Temple's bound for H₆⁵⁺ as a piece of the simple cubic lattice

Nuclei 1–6, each of charge 1, are fixed at (0,0,0), (0,0,1), (0,1,0), (0,1,1), (1,0,1) and (1,1,1), in units of 4. An electron in ℝ³, at distances r₁, …, r₆ from them, has H = −½Δ − 1/r₁ − … − 1/r₆ in atomic units. We enclose its ground energy E from a trial function's mean ⟨H⟩ and variance σ².

Bounds are rounded outwards (lower ones down, upper ones up), and gaps come from the printed numbers. Each basis's ⟨H⟩ and Eckart's numerator are rounded up, and ρ and Eckart's denominator down.

The point group C₂v makes the sites within {1,3,5,6} and {2,4} equivalent. The distances, which the sums use unrounded, are
site | to 1 | to 2 | to 3 | to 4 | to 5 | to 6 | others' charge/distance, summed | ⟨H⟩ in its 1s orbital
1 | 0 | 4 | 4 | 5.66 | 5.66 | 6.93 | 0.998 | −1.50
2 | 4 | 0 | 5.66 | 4 | 4 | 5.66 | 1.10 | −1.60

The ground state has no node, so the group leaves it unchanged, and all trial functions below are invariant too. If ρ is at most the next level of that symmetry, then ⟨(H−E)(H−ρ)⟩ ≥ 0, so E ≥ ⟨H⟩ − σ²/(ρ − ⟨H⟩) once ⟨H⟩ < ρ. Birman–Schwinger with N Sturmian shells on each of the 6 sites and a bounded tail certifies these floors under the first three such levels:
N | lowest | second | third | time
2 | −3.56 | −3.56 | −2.39 | 10 ms
4 | −2.05 | −2.02 | −1.50 | 10 ms
6 | −1.78 | −1.64 | −1.30 | 40 ms
8 | −1.74 | −1.57 | −1.24 | 0.1 s
12 | −1.73 | −1.54 | −1.22 | 1.2 s
13 | −1.725 | −1.533 | −1.218 | 2.2 s
So take ρ = −1.54.

As a first trial function u, add up
3e^(−0.3rᵢ²) + 3e^(−2rᵢ²) for i = 1,3,5,6;
10e^(−0.3rᵢ²) + 9e^(−2rᵢ²) for i = 2,4.
With T = −½Δ and V = T − H, normalized u has ⟨T⟩ = 0.480, ⟨V⟩ = 2.129, ‖Tu‖² = 0.858, 2⟨Tu,Vu⟩ = 3.211 and ⟨V²⟩ = 5.382. So ⟨H⟩ is in [−1.649, −1.648] and σ² = ‖Hu‖² − ⟨H⟩² ≈ 0.858 − 3.211 + 5.382 − 2.718, from unrounded integrals, is at most 0.311, which gives E ≥ −1.649 − 0.311/0.108 ≥ −4.53.

Now give each site Gaussians with exponents 0.015×2.5ʲ, j = 0–31 for s, 1–10 for p, 1–6 for d and 2–4 for f, and keep their combinations of that symmetry; the interval integrals take 5.6 s. Temple uses the Ritz vector, and Lehmann's bound is Temple's maximized over the basis, which grows in j or in angular momentum, whichever gives the smaller σ². The split is the percentage of σ² within 0.15 of a site, from 0.15 to 1.5, and beyond 1.5 (uncertified).
basis | size | ⟨H⟩ | σ² ≤ | split | Temple | Lehmann | its gap/(−E)
s, j≤3 | 8 | −1.617 | 0.214 | 32/49/19 | −4.40 | −4.22 | 151%
sp, j≤3 | 23 | −1.671 | 0.158 | 38/51/11 | −2.88 | −2.66 | 57%
sp, j≤6 | 44 | −1.714 | 0.150 | 85/12/3 | −2.58 | −2.30 | 34%
sp, j≤10 | 72 | −1.716 | 0.0355 | 87/2/11 | −1.92 | −1.90 | 11%
sp, j≤15 | 82 | −1.7165 | 0.00760 | 43/7/50 | −1.760 | −1.756 | 2.3%
spd, j≤15 | 130 | −1.7202 | 0.00349 | 92/1/7 | −1.740 | −1.739 | 1.1%
spd, j≤20 | 140 | −1.72027 | 0.000604 | 54/5/41 | −1.7237 | −1.7235 | 0.19%
spd, j≤25 | 150 | −1.72027 | 0.000313 | 11/9/80 | −1.7221 | −1.7219 | 0.095%
spdf, j≤25 | 183 | −1.720419 | 5.40×10⁻⁵ | 63/8/29 | −1.72072 | −1.72070 | 0.016%
spdf, j≤31 | 195 | −1.720419 | 2.34×10⁻⁵ | 13/19/68 | −1.72055 | −1.72054 | 0.0070%
In the last row Temple's bound is 2.34×10⁻⁵/0.180 ≈ 0.00013 under ⟨H⟩, and beats the Sturmian floor −1.725.

Raising the top exponent from 13970 to 1.4×10⁶ divides σ² by 5.8 and lifts Temple's bound by 0.016, while the unrounded ⟨H⟩ moves by 9×10⁻⁹. A missing cusp costs variance in proportion to (charge × ψ)² at the site. The best ψ has |ψ| = 0.11 at {1,3,5,6} and |ψ| = 0.29 at {2,4}, which, counting every site, predicts shares of 22% and 78%; within 0.15 of the sites, the row spd, j≤15 has 22% and 78%.

Leaving out some of the 195 functions moves the two unrounded bounds as follows:
left out | ⟨H⟩ rises by | Lehmann falls by
j>10 | 8.1×10⁻⁶ | 0.14
exponents up to 0.0375 | 5.5×10⁻⁷ | 5.8×10⁻⁶
p | 0.0034 | 0.035
d | 0.0027 | 0.012
f | 0.00014 | 0.0011
those on {1,3,5,6} | 0.015 | 0.010
those on {2,4} | 0.048 | 0.041

The second level's floor from N = 4, −2.02, is under E itself and can't serve as ρ. With ρ = −1.64 from N = 6, Temple's last gap would be 0.00029 in place of 0.00013. Ignoring symmetry, ρ couldn't exceed the first excited level, about −1.588 (uncertified), which would widen the gap at least 1.3-fold. Lehmann's method with two levels under ρ = −1.22 gives E ≥ −1.72046. Its floor for the second level of this symmetry, with the second Ritz value, puts that level in [−1.524366, −1.524277], which is [0.19605, 0.19619] above E. By Eckart's inequality, at most (⟨H⟩ − E)/(ρ − E) ≤ 4.1×10⁻⁵/0.180 ≤ 0.00023 of the last Ritz vector's squared norm lies outside the true state. Altogether −1.72046 ≤ E ≤ −1.720419.